Weighted clusters for the spin-1/2 ring-exchange model on a bond-depleted body-centred cubic lattice, J = (1, 1, 1), K = 0.5

Spins 1/2 sit on an infinite body-centred cubic lattice with 1/4 of its bonds removed. Its 3D cell has six sites (A1 to A3, B1 to B3), and B2(0,0,−1) is B2 shifted by (0,0,−1) cells. Each cell's 18 bonds form three symmetry classes:
class 1, J₁ = 1: A1–B1, A1–B2, A2–B1, A2–B3, A3–B2(0,0,−1), A3–B3 (making chains)
class 2, J₂ = 1: A1–B1(−1,0,0), A1–B2(0,−1,0), A2–B1(−1,0,0), A2–B3(1,1,0), A3–B2(0,−1,−1), A3–B3(1,1,0) (making chains)
class 3, J₃ = 1: A1–B3, A1–B3(0,0,1), A2–B2, A2–B2(0,0,−1), A3–B1, A3–B1(0,0,−1) (making chains)
H = Σ J Sᵢ·Sⱼ + K Σ R counts each bond once, with K = 0.5 and ħ = 1. Each cell has a term R on the rings A1–B1–A2–B2, A1–B1–A2–B3, A1–B1–A3(0,0,1)–B2, A1–B2–A3(0,0,1)–B3(0,0,1), A2–B1–A3–B3 and A2–B2(0,0,−1)–A3–B3. It is the cyclic permutation of the four spins plus its inverse. Bound the ground-state energy per site, e.

Bounds are rounded outwards (lower ones down, upper ones up). Unless stated otherwise, gaps and percentages come from the printed numbers.

Let c₁, c₂, c₃ be the means of ⟨S·S⟩ over each class and r that of ⟨R⟩ over the rings. Then e = c₁ + c₂ + c₃ + 0.5 r. One bond has S·S = −3/4, 1/4 at total spin 0, 1, with levels −0.75, 0.25. R lies between −2 and 2. Term by term, e ≥ −3 × 0.75 − 1 = −3.2500.

Any state bounds e from above. These repeat a unit along the given cell vectors, perhaps with commuting or disjoint gates on top, so that interval arithmetic can evaluate them on the infinite lattice.
optimized unit | repeated by | e ≤
six unentangled spins | (1,0,0) (0,1,0) (0,0,1) | −0.75 + 10⁻⁶
one 12-site cluster | (1,0,0) (0,1,0) (0,0,2) | −0.8743
one 12-site cluster joined by three 4-site gates | (1,0,0) (0,1,0) (0,0,2) | −0.9159

For Anderson's cluster bound, spread one cell's total couplings, 6 for c₁, 6 for c₂, 6 for c₃ and 3 for r, over the matching terms in a cluster, to make an operator W. Averaged over its symmetry copies, ⟨W⟩ = 6e in the ground state, so e ≥ λ/6 for its lowest eigenvalue λ. The weights can be tuned, and other terms added with weights that cancel over equivalent places, since neither changes that average. These are six of 47 clusters tried with tuned weights, each the best trade-off of bound and simplicity in its size range, except V, picked as a weaker contrast:
I, a square with three of its 13 neighbours: A1, B1, A2, B2, A3(0,0,1), B1(−1,0,0), B3(0,0,1)
II, A1 with its six neighbours and two further sites: A1, B1(−1,0,0), B2(0,−1,0), B1, B2, B3, B3(0,0,1), A2, A3(0,0,1)
III, A1 with its six neighbours and four further sites: A1, B1(−1,0,0), B2(0,−1,0), B1, B2, B3, B3(0,0,1), A2, A3(0,0,1), A3, A2(0,0,1)
IV, a square with nine of its 15 neighbours: A1, B1, A3, B3, A2, B1(−1,0,0), B3(1,1,0), B2, B2(0,0,−1), A1(0,0,−1), A3(0,0,1), B2(0,−1,0), B2(0,−1,−1)
V, A1 with its six neighbours and six further sites: A1, B1(−1,0,0), B2(0,−1,0), B1, B2, B3, B3(0,0,1), A2, A3(0,0,1), A3, A2(0,0,1), A3(−1,0,0), A2(0,−1,1)
VI, a square with nine of its 15 neighbours and one further site: A1, B1, A3, B3, A2, B2(0,−1,0), B2(0,−1,−1), A2(0,−1,0), B2, B2(0,0,−1), A1(0,0,−1), A3(0,0,1), B1(−1,0,0), B3(1,1,0)

The table has certified lower bounds on e, with the number of free weights in brackets. The gap is from a row's best bound to the best trial state's energy, relative to 1.0409, that state's depth below the infinite-temperature energy 0.125.
cluster | sites | bonds by class | equal weights | tuned weights | added pair terms | added four-site terms | gap | seconds
I | 7 | 5+2+3 | −1.3592 | −1.2975 (9) | −1.2895 (11) | −1.2579 (24) | 33% | 0.1
II | 9 | 6+4+4 | −1.2147 | −1.1390 (5) | −1.1251 (7) | −1.1105 (27) | 19% | 0.5
III | 11 | 8+4+6 | −1.2238 | −1.1193 (8) | −1.1078 (14) | −1.0898 (113) | 17% | 10
IV | 13 | 8+8+6 | −1.1704 | −1.1081 (10) | −1.0854 (23) | not run | 16% | 4
V | 13 | 8+4+8 | −1.2157 | −1.1188 (9) | −1.1076 (15) | not run | 18% | 4
VI | 14 | 8+8+8 | −1.1989 | −1.1081 (11) | −1.0854 (24) | not run | 16% | 7
On IV, tuned weights close 24% of the gap from −1.1704 and added pair terms 8.9%.

Number the sites of IV from 1 to 13. Each row's terms share its weight evenly.
for | terms | equal weight | mean in a ground state of that W | tuned weight
c₁ | 1–2, 3–4 | 1.5 | −0.191 | 1.44
c₁ | 1–8, 3–9 | 1.5 | −0.234 | 0.75
c₁ | 2–5, 4–5 | 1.5 | −0.189 | 3.72
c₁ | 8–11, 9–10 | 1.5 | −0.286 | 0.09
c₂ | 1–6, 3–7 | 1.5 | −0.335 | 0.87
c₂ | 1–12, 3–13 | 1.5 | −0.331 | 0.81
c₂ | 5–6, 5–7 | 1.5 | −0.320 | 4.28
c₂ | 10–13, 11–12 | 1.5 | −0.463 | 0.04
c₃ | 1–4, 2–3 | 2 | −0.254 | 1.65
c₃ | 2–11, 4–10 | 2 | −0.293 | 0.35
c₃ | 5–8, 5–9 | 2 | −0.265 | 4
r | 1–2–5–4, 5–2–3–4 | 1 | −0.530 | 1.38
r | 1–2–5–8, 5–9–3–4 | 1 | −0.499 | 1.16
r | 1–2–11–8, 10–9–3–4 | 1 | −0.846 | 0.46
Equal weights let r be −0.846 on 1–2–11–8 but −0.499 on the equivalent 1–2–5–8. Tuning gives these two terms the weights 0.23 and 0.58, and both means become −0.571 in a mixture of the tuned W's lowest states. For total Sᶻ = 1/2, 3/2, 5/2, 7/2, 9/2, W's lowest levels are −6.6482, −6.6482, −6.5586, −6.4574, −5.2655, and no other sector goes below the least of them. With these rounded weights, interval Cholesky factorization proves W ≥ −6.6483, so e ≥ −1.1081.

That optimum still tells apart operators that the lattice makes equivalent. Added terms equalize the sets (a), (b) and (c) in turn, each the best of up to four tried, using five of the 13 further free weights.
set | added terms | mean just before its turn | weight
(a) | S·S on 1–7, 3–6 | −0.208 | −0.3
(a) | S·S on 5–12, 5–13 | −0.140 | 0.9
(a) | S·S on 6–11, 7–10 | −0.272 | −0.6
(b) | S·S on 2–6, 4–7 | 0.156 | −0.6
(b) | S·S on 8–12, 9–13 | 0.194 | 0.6
(c) | S·S on 2–7, 4–6 | 0.170 | −1.1
(c) | S·S on 2–12, 4–13 | 0.157 | −0.5
(c) | S·S on 6–8, 7–9 | 0.199 | 1.6
The 14 earlier weights are now 1.2, 1.1, 3.5, 0.2, 0.7, 0.7, 4.6, 0, 1.4, 0.4, 4.2, 1.5, 1.1, 0.4. With this rounding, W ≥ −6.5537, so e ≥ −1.0923, a gain of 0.0158. With unrounded weights, the three steps bring 52%, 18% and 30% of the gain. The table's −1.0854 comes from a separate certificate, with all 23 free weights tuned to seven decimals.

The best lower bound is the table's entry for IV with added pair terms, whose certificate isn't printed. So −1.0854 ≤ e ≤ −0.9159, which is 0.1659 to 0.3354 below the unentangled state's −0.75. Diagonalizing 18 sites with periods (1,1,−1) (1,0,1) (0,1,1) gives an uncertified −1.0354.
uncertified mean | optimum of cluster IV | best trial state | difference × coefficient in e
c₁ | −0.2318 | −0.2576 | −0.0258
c₂ | −0.3354 | −0.2645 | 0.0709
c₃ | −0.2611 | −0.2567 | 0.0044
r | −0.5142 | −0.2745 | 0.1199
The last column adds up to 0.1694, which differs from cluster IV's gap of 0.1695 owing to rounding.

Retuning cluster IV, without added terms, at other values of K gives these bounds, beside its uncertified means:
K | e ≥ | c₁ | c₂ | c₃ | r
−0.1 | −1.0164 | −0.35 | −0.32 | −0.33 | 0.25
0.1 | −0.9901 | −0.30 | −0.35 | −0.34 | 0.001
0.3 | −1.0198 | −0.26 | −0.35 | −0.32 | −0.30
0.7 | −1.2431 | −0.20 | −0.29 | −0.22 | −0.77
0.9 | −1.4114 | −0.18 | −0.24 | −0.17 | −0.90
1.3 | −1.8138 | −0.15 | −0.17 | −0.10 | −1.07
Used as a trial state at another K, the original ground state has energy e + (r)(K − 0.5), which can't be below that row's bound. Since e ≤ −0.9159, K = 1.3 gives r ≥ (−1.8138 + 0.9159)/0.8 ≥ −1.123 and K = −0.1 gives r ≤ (−1.0164 + 0.9159)/(−0.6) ≤ 0.168.